The mass polarization in the lowest ²D level of Ar¹⁵⁺, from bounds on energies

Ar¹⁵⁺ has three electrons around a clamped point nucleus of charge Z = 18. In the continuum, H = Σᵢ(pᵢ²/2 − 18/rᵢ) + Σᵢ<ⱼ 1/rᵢⱼ hartree. The sector ²D has spin 1/2, L = 2 and even parity, with multiplets at E₁ ≤ E₂ ≤ …. Enclose the mean of A = Σᵢ<ⱼ pᵢ·pⱼ in the exact state at E₁.

Bounds, including those on the percentage change in the shift, are rounded outwards (lower ones down, upper ones up). Widths and that change come from the printed bounds.

Let E(s) be the lowest ²D level of H + sA. Using the exact state as a trial function for it gives E(s) ≤ E₁ + s⟨A⟩. So an upper bound on E₁ and a lower bound on E(s) confine ⟨A⟩, from below if s > 0 and from above if s < 0. With 300 Gaussians exp(−Σ aᵢⱼ rᵢ·rⱼ) times (uₓ + iu_y)(vₓ + iv_y), with u and v linear in the rᵢ, projected on ²D, E₁ ≤ −327.13522. That state has ⟨A⟩ = 2.278, which isn't a bound. A separate calculation gives E₁ ≥ −327.137 and E₂ ≥ −320.915.

With T the kinetic energy, (Σpᵢ)² ≥ 0 gives A ≥ −T, and Σ(pᵢ − pⱼ)² ≥ 0 gives A ≤ 2T. The virial theorem has ⟨T⟩ = −E₁, so for free −327.137 ≤ ⟨A⟩ ≤ 654.274.

Temple's inequality for H + sA needs a lower bound ρ on its second level. The kinetic energy T + sA is at least (1 − s)T for s > 0, and (1 − 2|s|)T for s < 0. By dilation, −320.915 divided by the same factor will do. It sinks to −327.13522 at s = 0.019 and s = −0.0095, which limits the steps. We reoptimize the Gaussians for each s, and use the form of the inequality that weights the residual by inverse kinetic energy, in ball arithmetic. The sixth column is the width of E(s)'s enclosure divided by the size of s.
s | ρ | E(s) ≤ | E(s) ≥ | ⟨A⟩ | width per step | seconds
−0.005 | −324.157 | −327.14886 | −327.15214 | ≤ 3.39 | 0.66 | 27
−0.002 | −322.204 | −327.14014 | −327.14222 | ≤ 3.50 | 1.0 | 29
−0.0005 | −321.237 | −327.13638 | −327.13813 | ≤ 5.82 | 3.5 | 27
−0.0002 | −321.044 | −327.13568 | −327.13736 | ≤ 10.70 | 8.4 | 28
0.0002 | −320.980 | −327.13477 | −327.13642 | ≥ −6.00 | 8.3 | 27
0.0005 | −321.076 | −327.13411 | −327.13578 | ≥ −1.12 | 3.3 | 30
0.002 | −321.559 | −327.13103 | −327.13284 | ≥ 1.19 | 0.91 | 26
0.005 | −322.528 | −327.12607 | −327.12833 | ≥ 1.378 | 0.45 | 26

The best steps are 0.005 and −0.005, so 1.378 ≤ ⟨A⟩ ≤ 3.39, a width of 0.62% of the kinetic energy. At s = 0 the same inequality gives E₁ ≥ −327.13686, a width of only 0.0016. The upper bounds at s = 0 and ±0.005 bend as −90s², so a step costs about 90|s| + 0.0016/|s|. That is least at |s| = 0.0042, where the two sides add up to 1.5, against the actual 2.0.

To first order a nucleus of mass M shifts the level by ⟨(Σpᵢ)²⟩/2M = (−E₁ + ⟨A⟩)/M. With −327.13686 ≤ E₁ ≤ −327.13522, the numerator lies in [328.5, 330.6]. In this level, 1s²3d at large Z, the momenta are proved to be parallel on average, which adds 0.42 to 1.04% to the shift that reduced masses alone would give.